Stability against breakup of charges (+3, +1, −1, −1, −2) of masses (10, 5, 1.5, 1.5, 1)

Five point charges move in continuous three-dimensional space, with H = Σ pᵢ²/2mᵢ + Σᵢ<ⱼ qᵢqⱼ/rᵢⱼ and ħ = 1. Particles 1 to 5 have charges +3, +1, −1, −1, −2 and masses 10, 5, 1.5, 1.5, 1. E is the bottom of the spectrum, at zero total momentum, with identical particles symmetric in space. Labels such as 13 name groups of particles. Is there a bound state, and by how much?

All bounds are rounded outwards (lower ones down, upper ones up), with T and the required −V rounded up. Percentages come from the printed numbers and, except the first trial function's, are rounded down.

By the HVZ theorem the continuum starts at the lowest breakup into two fragments. A trial energy proves binding only against lower bounds on those. A fragment with no attraction counts as 0, and a pair with attraction −g/r and ν = 1/mᵢ + 1/mⱼ has −g²/(2ν). Triples are bounded below by a verified local energy (Barta) or by their pairs, and quadruples by a splitting into triples. Upper bounds come from Gaussians or from their own breakups. Rounded outwards:
13, 14: g = 3, ν = 23/30, energy [−5.8696, −5.8695]
15: g = 6, ν = 1.1, energy [−16.3637, −16.3636]
23, 24: g = 1, ν = 13/15, energy [−0.5770, −0.5769]
25: g = 2, ν = 1.2, energy [−1.6667, −1.6666]
123, 124: [−5.8800, −5.8695], not shown to be below its pair 13
125: [−16.3877, −16.3636], not shown to be below its pair 15
134: [−9.4964, −9.4743], at least 61% below its pair 13
135, 145: [−17.5085, −17.4687], at least 6.7% below its pair 15
234: [−0.6070, −0.6034], at least 4.5% below its pair 23
235, 245: [−1.6697, −1.6666], not shown to be below its pair 25
1234: [−9.5058, −9.4743]
1235, 1245: [−17.6241, −17.4689]
1345: [−17.8309, −17.5447]
2345: [−1.6697, −1.6666]

The breakups, up to symmetry, are:
fragments | their charges | energy
135 + 24 | 0, 0 | [−18.0855, −18.0456]
1345 + 2 | −1, +1 | [−17.8309, −17.5447]
1235 + 4 | +1, −1 | [−17.6241, −17.4689]
234 + 15 | −1, +1 | [−16.9707, −16.9670]
125 + 34 | +2, −2 | [−16.3877, −16.3636]
134 + 25 | +1, −1 | [−11.1631, −11.1409]
1234 + 5 | +2, −2 | [−9.5058, −9.4743]
235 + 14 | −2, +2 | [−7.5393, −7.5361]
123 + 45 | +3, −3 | [−5.8800, −5.8695]
2345 + 1 | −3, +3 | [−1.6697, −1.6666]
345 + 12 | −4, +4 | 0
The lowest is 135 + 24.

A first trial function is exp(−Σ aᵢⱼrᵢⱼ²), with a₁₃ = a₁₄ = 0.30, a₁₅ = 8.3, a₂₃ = a₂₄ = 0.14, a₂₅ = 0.033 and the rest zero. Its kinetic energy is (3/2)Σaν ≈ (3/2)(2 × 0.30 × 23/30 + 8.3 × 1.1 + 2 × 0.14 × 13/15 + 0.033 × 1.2) ≈ 14.81. Each ⟨1/r⟩ is √(8/(πΩ)), where Ω is the pair's resistance in a network of conductances aᵢⱼ: Ω₁₂ = 4.469, Ω₁₃ = Ω₁₄ = 2.725, Ω₁₅ = 0.1201, Ω₂₃ = Ω₂₄ = 4.350, Ω₂₅ = 4.553, Ω₃₄ = 4.545, Ω₃₅ = Ω₄₅ = 2.834. The potential energy is 3 × 0.7549 − 6 × 0.9667 − 6 × 4.605 − 2 × 0.7651 − 2 × 0.7479 + 0.7485 + 4 × 0.9479 ≈ −29.65. The total, about −14.84, is 18% short of −18.0855.

Sums of such Gaussians, symmetrized and with every aᵢⱼ locally optimized as a random search adds terms, under a growing cap on their widths, give in ball arithmetic the upper bounds U. Margins are relative, and rounded down.
Gaussians | U | margin below −18.0855 | below −18.0456 (no proof) | seconds
1 | −15.03 | −16.9% | −16.8% | 0.03
4 | −17.70 | −2.14% | −1.92% | 0.1
12 | −18.04 | −0.252% | −0.0311% | 0.5
35 | −18.1890 | 0.572% | 0.794% | 1.9
100 | −18.2265 | 0.779% | 1.00% | 6.0
300 | −18.2330 | 0.815% | 1.03% | 31

U first passes −18.0855 with 35 Gaussians. The system is bound, by at least 0.147. A separate splitting of H into triples gives E ≥ −19.380, so the binding energy is at most 1.34.

In the last trial state (⟨1/r⟩ is rounded so as to raise the energy, and ⟨r⟩ is uncertified):
pairs | qᵢqⱼ | ⟨1/r⟩ | ⟨r⟩ | ⟨r⟩ of the pair alone
12 | +3 | 0.92985 | 1.32 | –
13, 14 | −3 | 1.8029 | 0.979 | 0.383
15 | −6 | 5.1991 | 0.294 | 0.275
23, 24 | −1 | 1.0681 | 1.32 | 1.30
25 | −2 | 0.94395 | 1.35 | 0.900
34 | +1 | 0.94332 | 1.45 | –
35, 45 | +2 | 1.4595 | 1.04 | –
Its potential energy is thus V ≤ −36.465, and its kinetic energy is found to be T ≤ 17.457/m₁ + 0.98374/m₂ + 2.0043/m₃ + 2.0043/m₄ + 13.619/m₅. For other masses the same state, best dilated, gives E ≤ −V²/(4T). That proves binding if it's below each breakup whose fragments don't have opposite charges, since a 1/r tail binds any that do. For a fragment of three or more, lighter particles keep the lower bound, and ones f times as heavy at worst multiply it by f. For example:
change | T | E ≤ | those breakups ≥ | verdict
m₁ × 0.8 | 18.671 | −17.804 | −18.086 (135 + 24) | undecided
m₁ × 1.25 | 17.885 | −18.586 | −22.463 (135 + 24) | undecided
m₂ × 0.8 | 18.284 | −18.181 | −18.054 (135 + 24) | bound
m₂ × 1.25 | 18.195 | −18.270 | −18.114 (135 + 24) | bound
m₃ × 0.8 | 18.568 | −17.903 | −18.086 (135 + 24) | undecided
m₃ × 1.25 | 17.967 | −18.501 | −22.463 (135 + 24) | undecided
m₅ × 0.8 | 21.639 | −15.362 | −18.086 (135 + 24) | undecided
m₅ × 1.25 | 15.511 | −21.431 | −22.463 (135 + 24) | undecided
m₃ and m₄ × 0.8 | 18.902 | −17.586 | −17.993 (135 + 24) | undecided
m₃ and m₄ × 1.25 | 17.700 | −18.781 | −22.568 (135 + 24) | undecided
At the original masses it's enough that −V ≥ 36.320 > √(4 × 18.234 × 18.0855). The repulsions add up to at most 9.571 and can only raise thresholds, so they could all be 1.5% stronger.